A donor in a square quantum well in a strong magnetic field

A unit charge sits at the origin, and the electron is kept to −0.25 < z < 0.75 by hard walls, with no image forces. In effective atomic units the nonrelativistic electron has H = ½(p + A)² − 25 − 1/r, with A = 25(−y, x, 0), so B = 50, and the lowest Landau level is at 0. In the 3D continuum, enclose E, the lowest level with L_z = −1.

Bounds, including those on constants and percentages, are rounded outwards (lower ones down, upper ones up), as are the least and greatest depths. Gaps and percentages come from the printed numbers.

Binding is measured from the empty well's lowest level, ½π² ≈ 4.93480.

The Landau level n costs 50n. Let Vₙ(z) be the attraction's element between levels 0 and n. A unit charge at the origin has V₀ = 5·[(1 − 2ζ²)g + 2ζ]/2, with ζ = 5·|z| and g = √π exp(ζ²) erfc ζ. That peaks at ½√(25π) ≤ 4.44, where (Vₙ/V₀)² = 1/8, 3/64 and 25/1024 for n = 1, 2, 3, and falls as 1/|z| − 0.04/|z|³. On n ≥ 1, a computed matrix norm gives 1/r ≤ 0.73n√B, so the attraction and E use at most 0.73/√50 + 4.9349/50 ≤ 0.21 of those levels' cost. Completing the square on them puts E between the lowest levels of the 1D wells V₀ and
  W = V₀ + Y/0.79,  Y = Σ Vₙχₙ over all n ≥ 1.
Freezing z gives χₙ = Vₙ/(50n), and Schur's test allows the smoothed χₙ = (50n + ½p_z²)⁻¹Vₙ, taken on the whole line. The table's Y is summed from unrounded Vₙ.
z | axial attraction | V₀ | V₁ | V₂ | frozen Y | smoothed Y
0 | ∞ | 4.43 | 1.57 | 0.96 | 0.066 | 0.048
0.075 | 13.3 | 4.06 | 1.23 | 0.66 | 0.037 | 0.032
0.15 | 6.67 | 3.47 | 0.819 | 0.36 | 0.015 | 0.015
0.3 | 3.33 | 2.51 | 0.351 | 0.10 | 0.0026 | 0.0032
0.6 | 1.67 | 1.52 | 0.0880 | 0.012 | 1.6e-4 | 2.0e-4

The nodes of u″ = −q²u, q² = 2(depth + ε), count the levels below ε. Take ε = 1.83 with the frozen W's greatest depth in each step, and ε = 2.14 with V₀'s least. Start from u(−0.25) = 0, and carry q and u′/u unrounded.
z | greatest | q | final u′/u | least | q | final u′/u
−0.25 to −0.11 | 3.82 | 3.36 | 6.61 | 2.78 | 3.14 | 6.68
−0.11 to −0.05 | 4.3 | 3.50 | 4.18 | 3.78 | 3.44 | 4.24
−0.05 to 0.03 | 4.52 | 3.56 | 2.33 | 4.23 | 3.57 | 2.36
0.03 to 0.07 | 4.43 | 3.54 | 1.67 | 4.09 | 3.53 | 1.70
0.07 to 0.11 | 4.15 | 3.46 | 1.12 | 3.78 | 3.44 | 1.15
0.11 to 0.14 | 3.82 | 3.36 | 0.750 | 3.54 | 3.37 | 0.777
0.14 to 0.18 | 3.58 | 3.29 | 0.305 | 3.24 | 3.28 | 0.333
0.18 to 0.21 | 3.26 | 3.19 | −9.76e-4 | 3.03 | 3.22 | 0.0220
0.21 to 0.25 | 3.05 | 3.12 | −0.393 | 2.78 | 3.14 | −0.373
0.25 to 0.29 | 2.8 | 3.04 | −0.778 | 2.56 | 3.07 | −0.763
0.29 to 0.33 | 2.58 | 2.97 | −1.17 | 2.36 | 3.00 | −1.16
0.33 to 0.39 | 2.38 | 2.90 | −1.81 | 2.11 | 2.92 | −1.80
0.39 to 0.45 | 2.13 | 2.81 | −2.57 | 1.9 | 2.84 | −2.57
0.45 to 0.54 | 1.91 | 2.73 | −4.26 | 1.65 | 2.75 | −4.28
0.54 to 0.75 | 1.66 | 2.64 | −12000 | 1.25 | 2.60 | 8020 (after a node)
With 0 and 1 nodes, 1.83 ≤ E ≤ 2.14.

With fine steps, and χ₁ to χ_N smoothed and used in the trial f(z)(|0⟩ + Σχₙ|n⟩):
N | lower | upper | gap/binding | seconds
0 | 1.963 | 1.984 | 0.71% | 0.1
1 | 1.9654 | 1.9733 | 0.27% | 0.1
3 | 1.9657 | 1.9713 | 0.19% | 0.1
10 | 1.9658 | 1.9709 | 0.17% | 0.1
40 | 1.9658 | 1.9709 | 0.17% | 0.1
Relative gaps use the electron's binding energy at the best upper bound, 2.9639. The adiabatic approximation, which keeps V₀ alone, has its level between 1.9836 and 1.9838. So the fine steps account for a gap of at most 0.0068%, and that approximation misses between 0.42% and 0.61% of the binding.

The adiabatic state has ⟨V₀⟩ ≈ 3.00, ⟨z⟩ ≈ 0.23 and √⟨z²⟩ ≈ 0.292 (uncertified), and rms distance from the axis √(4/50) ≈ 0.283.

Varying the lower wall's z at fixed width:
lower wall's z | lower | upper
0 | 3.0145 | 3.0163
−0.125 | 2.5226 | 2.5260
−0.25 | 1.9658 | 1.9709
−0.375 | 1.5337 | 1.5400
−0.5 | 1.3744 | 1.3811